Matching powers in a factorization for a linear rotor in an axial field

(a) A linear rotor has H = L² + V with V = −(5/4) cos θ − (21/4) cos²θ − 2 cos³θ − (1/4) cos⁴θ, in units of its rotational constant. E₀ is its lowest energy. Choose the factorization so as to cancel as much of V as possible. Does it give E₀ exactly?
(b) As in (a), with V = (11/4) cos θ − (25/4) cos²θ − 6 cos³θ − (9/4) cos⁴θ.

Bounds are rounded outwards (lower ones down, upper ones up). Gaps and percentages come from the rounded numbers as printed.

(a) The ground state has no node, so work among functions of θ alone. Here ∇²ψ = ψ″ + ψ′ cot θ, with weight sin θ. With c = cos θ ∈ [−1, 1], V = −c⁴/4 − 2c³ − 21c²/4 − 5c/4.

For real W(θ), integrating ‖ψ′ + Wψ‖² by parts gives H = A†A + U, with A = d/dθ + W and U = V + div W − W², where div W = W′ + W cot θ. As A†A ≥ 0, E₀ ≥ inf U, and a number lies under U if the difference can be written with no negative term. Take W = (ac + b) sin θ, and cancel the coefficients in U of
  c⁴: a² − 1/4 = 0, take a = 1/2
  c³: 2ab − 2 = b − 2 = 0, so b = 2

With W = (c/2 + 2) sin θ,
  div W = 3c²/2 + 4c − 1/2 and W² = −c⁴/4 − 2c³ − 15c²/4 + 2c + 4
  U = 3c/4 − 9/2
  U + 21/4 = 3c/4 + 3/4 = (3/4)(c + 1) ≥ 0
so E₀ ≥ −21/4 = −5.25, though not with equality, as U isn't constant.

It pays to cancel less. For W = (5c/2) sin θ,
  div W = 15c²/2 − 5/2 and W² = 25c²/4 − 25c⁴/4
  U = 6c⁴ − 2c³ − 4c² − 5c/4 − 5/2
  U + 14/3 = 6c⁴ − 2c³ − 4c² − 5c/4 + 13/6 = 6(c² − c/6 − 9/20)² + (37/30)(c − 129/148)² + 1303/88800 ≥ 0
so E₀ ≥ −14/3 > −4.67.

Upper bound. The mean energy of any trial state is at least E₀. Take ψ = 1 + 2c, so that ψ′ = −2 sin θ. Averaging over the normalized measure, ⟨cⁿ⁺²⟩/⟨cⁿ⟩ = (n + 1)/(n + 3) and odd moments vanish, so ⟨c²⟩ = 1/3, ⟨c⁴⟩ = 1/5 and ⟨c⁶⟩ = 1/7. Then
  norm = ⟨4c² + 4c + 1⟩ = 4/3 + 1 = 7/3
  kinetic = ⟨−4c² + 4⟩ = −4/3 + 4 = 8/3
  potential = ⟨−c⁶ − 9c⁵ − 117c⁴/4 − 28c³ − 41c²/4 − 5c/4⟩ = −1/7 − 117/20 − 41/12 = −988/105
and E₀ ≤ (8/3 − 988/105)/(7/3) = −708/245 < −2.88.

A more flexible state does better. Take ψ = 1 + 3c + 3c², so that ψ′ = (−6c − 3) sin θ. With ⟨c⁸⟩ = 1/9 as well,
  norm = ⟨9c⁴ + 18c³ + 15c² + 6c + 1⟩ = 9/5 + 5 + 1 = 39/5
  kinetic = ⟨−36c⁴ − 36c³ + 27c² + 36c + 9⟩ = −36/5 + 9 + 9 = 54/5
  potential = ⟨−9c⁸/4 − 45c⁷/2 − 87c⁶ − 549c⁵/4 − 227c⁴/2 − 209c³/4 − 51c²/4 − 5c/4⟩ = −1/4 − 87/7 − 227/10 − 17/4 = −1387/35
and E₀ ≤ (54/5 − 1387/35)/(39/5) = −1009/273 < −3.69.

So −4.67 ≤ E₀ ≤ −3.69, a gap of 20% of the zero-point energy (4.83). Numerically (uncertified) E₀ ≈ −3.920. On the same scale the lower bounds −5.25 and −4.67 miss it by 28% and 16%, and the upper bounds −2.88 and −3.69 by 22% and 4.8%.

(b) With c = cos θ ∈ [−1, 1], V = −9c⁴/4 − 6c³ − 25c²/4 + 11c/4.

Take W = (ac + b) sin θ, and cancel the coefficients in U of
  c⁴: a² − 9/4 = 0, take a = 3/2
  c³: 2ab − 6 = 3b − 6 = 0, so b = 2

With W = (3c/2 + 2) sin θ,
  div W = 9c²/2 + 4c − 3/2 and W² = −9c⁴/4 − 6c³ − 7c²/4 + 6c + 4
  U = 3c/4 − 11/2
  U + 25/4 = 3c/4 + 3/4 = (3/4)(c + 1) ≥ 0
so E₀ ≥ −25/4 = −6.25, though not with equality, as U isn't constant.

It pays to cancel less. For W = (7c/2) sin θ,
  div W = 21c²/2 − 7/2 and W² = 49c²/4 − 49c⁴/4
  U = 10c⁴ − 6c³ − 8c² + 11c/4 − 7/2
  U + 83/15 = 10c⁴ − 6c³ − 8c² + 11c/4 + 61/30 = 10(c² − 3c/10 − 9/20)² + (1/10)(c + 1/4)² + 1/480 ≥ 0
so E₀ ≥ −83/15 > −5.54.

Upper bound. Take ψ = 1 + 2c, so that ψ′ = −2 sin θ. Averaging over the normalized measure, ⟨cⁿ⁺²⟩/⟨cⁿ⟩ = (n + 1)/(n + 3) and odd moments vanish, so ⟨c²⟩ = 1/3, ⟨c⁴⟩ = 1/5 and ⟨c⁶⟩ = 1/7. Then
  norm = ⟨4c² + 4c + 1⟩ = 4/3 + 1 = 7/3
  kinetic = ⟨−4c² + 4⟩ = −4/3 + 4 = 8/3
  potential = ⟨−9c⁶ − 33c⁵ − 205c⁴/4 − 20c³ + 19c²/4 + 11c/4⟩ = −9/7 − 41/4 + 19/12 = −209/21
and E₀ ≤ (8/3 − 209/21)/(7/3) = −153/49 < −3.12.

A more flexible state does better. Take ψ = 1 + 4c + 6c², so that ψ′ = (−12c − 4) sin θ. With ⟨c⁸⟩ = 1/9 as well,
  norm = ⟨36c⁴ + 48c³ + 28c² + 8c + 1⟩ = 36/5 + 28/3 + 1 = 263/15
  kinetic = ⟨−144c⁴ − 96c³ + 128c² + 96c + 16⟩ = −144/5 + 128/3 + 16 = 448/15
  potential = ⟨−81c⁸ − 324c⁷ − 576c⁶ − 387c⁵ − 373c⁴/4 + 21c³ + 63c²/4 + 11c/4⟩ = −9 − 576/7 − 373/20 + 21/4 = −3664/35
and E₀ ≤ (448/15 − 3664/35)/(263/15) = −7856/1841 < −4.26.

So −5.54 ≤ E₀ ≤ −4.26, a gap of 19% of the zero-point energy (6.87). Numerically (uncertified) E₀ ≈ −4.883. On the same scale the lower bounds −6.25 and −5.54 miss it by 20% and 9.6%, and the upper bounds −3.12 and −4.26 by 26% and 9.1%.